Is there a complete gap above band 1 of a centred rectangular lattice with plane group cm?

An atom in the infinite continuum has H = −∇² + V with

V = 6 cos x cos y − 2 cos 2x sin 2y.

The coordinates are the phases bᵢ·r of the conventional cell's reciprocal basis, so ∇² = ∂x² + 1.5∂y², with energies in units of ħ²b₁²/2m. Reciprocal vectors G = (h, j) have integer entries with h + j even, and |G|² = h² + 1.5j². Bound Δ = min E₂(k) − max E₁(k), over the whole Brillouin zone of the primitive cell.

Bounds are rounded outwards (lower ones down, upper ones up), and squared distances are rounded up. Percentages and bounds on Δ come from the printed numbers, unless marked “before rounding” or “by slope”.

Term by term V ≥ −(6×1 + 2×1) = −8, and subdividing the cell proves V ≥ v = −6.98. Treated as separate oscillators (uncertified), the wells give Δ ≈ 4.8.

well at (in units of π) | per primitive cell | V | curvatures κ | quanta √(2κ) | lowest level
(0, 1.14) | 1 | −6.97 | 11.6, 17.4 | 4.82, 5.90 | −1.61

Symmetry and time reversal leave 1/4 of the zone, a quadrilateral with corners Γ = (0, 0), (1, 0), (1, 1/6) and (0, 5/6), where |k|² ≤ 25/24. Plane waves up to a cutoff give upper bounds. On the rest H(k) ≥ d(G) = (|G| − |k|max)² − 6.98. If every d exceeds 0.6, subtracting Σ V|G⟩⟨G|V/(d − 0.6) over them (Schur) gives a lower matrix, whose levels below 0.6 are lower bounds at every k. Where a coarse search puts the edges, the two matrices give:

G² up to | waves | least d | E₁ at (1, 0) | E₂ at (1, 0)
6 | 9 | (√10 − 1.02)² − 6.98 ≈ −2.4 | ≤ −2.17, no lower bound | ≤ 0.48, no lower bound
16 | 23 | (√22 − 1.02)² − 6.98 ≈ 6.5 | [−2.643, −2.556] | [−0.131, −0.048]
38.5 | 51 | (√40 − 1.02)² − 6.98 ≈ 21.2 | [−2.58762, −2.58688] | [−0.08178, −0.08128]
74.5 | 99 | (√82.5 − 1.02)² − 6.98 ≈ 58.0 | [−2.58732, −2.58731] | [−0.08162, −0.08161]

With 99 waves, the symmetry points and corners show that Δ ≤ −0.08 + 2.59 = 2.51:

k | levels for V = 0 | E₁ | E₂
Γ | 0, 5/2 (×4) | [−2.68, −2.67] | [0.51, 0.52]
(1/2, 1/2) | 5/8 (×2) | [−2.64, −2.63] | [0.07, 0.08]
(1, 0) | 1 (×2) | [−2.59, −2.58] | [−0.09, −0.08]
(1, 1/6) | 25/24 (×3) | [−2.60, −2.59] | [−0.06, −0.05]

In between, use that H(k) − |k|² is affine in k. Cut the domain into six cells and freeze the lowest state of each centre. Its energy is at least E₁ and convex in k, so the corners prove E₁ ≤ −2.33:

corners | top Ritz value there
Γ, (1/2, 0), (1/2, 1/12) | −2.58, −2.60, −2.60
Γ, (1/2, 1/12), (1/2, 1/2) | −2.52, −2.59, −2.45
Γ, (1/2, 1/2), (0, 5/6) | −2.36, −2.51, −2.33
(1/2, 0), (1, 0), (1/2, 1/12) | −2.60, −2.45, −2.59
(1/2, 1/12), (1, 0), (1, 1/6) | −2.50, −2.54, −2.54
(1/2, 1/12), (1, 1/6), (1/2, 1/2) | −2.55, −2.46, −2.52

For E₂, cut the domain afresh, and in each cell add to the lower matrix a large multiple of the projector on the centre's lowest state. That has rank one, so the least eigenvalue μ is still at most E₂. For any point c, μ − |k − c|² is concave in k, so its least value at the corners bounds the whole cell. With rounded entries this gives E₂ ≥ −0.21:

corners | μ there | c | squared distance to c | least difference
Γ, (1/2, 0), (1/2, 1/12) | 0.43, 0.13, 0.12 | (0.5, 0.08) | 0.26, 0.01, 0.01 | 0.11
Γ, (1/2, 1/12), (1/2, 1/2) | 0.42, 0.13, −0.03 | (0.45, 0.42) | 0.47, 0.18, 0.02 | −0.05
Γ, (1/2, 1/2), (0, 5/6) | 0.47, −0.03, −0.09 | (0.16, 0.64) | 0.64, 0.15, 0.09 | −0.18
(1/2, 0), (1, 0), (1/2, 1/12) | 0.13, −0.21, 0.13 | (1, 0) | 0.25, 0, 0.27 | −0.21
(1/2, 1/12), (1, 0), (1, 1/6) | 0.03, −0.12, −0.09 | (0.9, 0.02) | 0.17, 0.02, 0.05 | −0.14
(1/2, 1/12), (1, 1/6), (1/2, 1/2) | 0.11, −0.17, 0.07 | (0.89, 0.24) | 0.19, 0.03, 0.26 | −0.20

Conversely, E₁ ≥ −2.58732 at (1, 0) and E₂ ≤ −0.08161 there too, so Δ ≤ 2.50571. The slack is the distance to that, as a share of its size. Now bisect the worst cell repeatedly, each half keeping its parent's bound if that is better. Here the corner values and distances aren't rounded. For comparison, the last column uses only that √(E + 6.98) has slope at most 1 in k, with at least as many cells.

cells | max E₁ ≤ | min E₂ ≥ | Δ ≥ | slack | time | Δ ≥, by slope
2 + 2 | −2.12 | −0.72 | 1.40 | 44% | 24 ms | −3.82
6 + 6 | −2.33 | −0.21 | 2.12 | 15% | 90 ms | −1.98
24 + 24 | −2.559 | −0.085 | 2.474 | 1.3% | 0.4 s | 0.55
100 + 100 | −2.58714 | −0.08162 | 2.50552 | 0.0076% | 1.9 s | 1.71

So 2.50552 ≤ Δ ≤ 2.50571, and the gap is complete. Before rounding, the cutoff's uncertainty in the two levels behind the upper bound makes up under 1% of this interval. Discarding the cells whose bounds rule them out puts the maximum within 0.13 of (1, 0) and the minimum within 0.0016 of (1, 0), up to symmetry. The oscillator estimate is about 1.9 times the gap.

The same proof at other depths gives:

V scaled by | max E₁ | min E₂ | Δ
0.25 | [0.39, 0.41] | [0.83, 0.85] | [0.42, 0.46]
0.5 | [−0.51, −0.49] | [0.71, 0.73] | [1.20, 1.24]
0.75 | [−1.51, −1.49] | [0.38, 0.39] | [1.87, 1.90]
1 | [−2.58732, −2.58714] | [−0.08162, −0.08161] | [2.50552, 2.50571]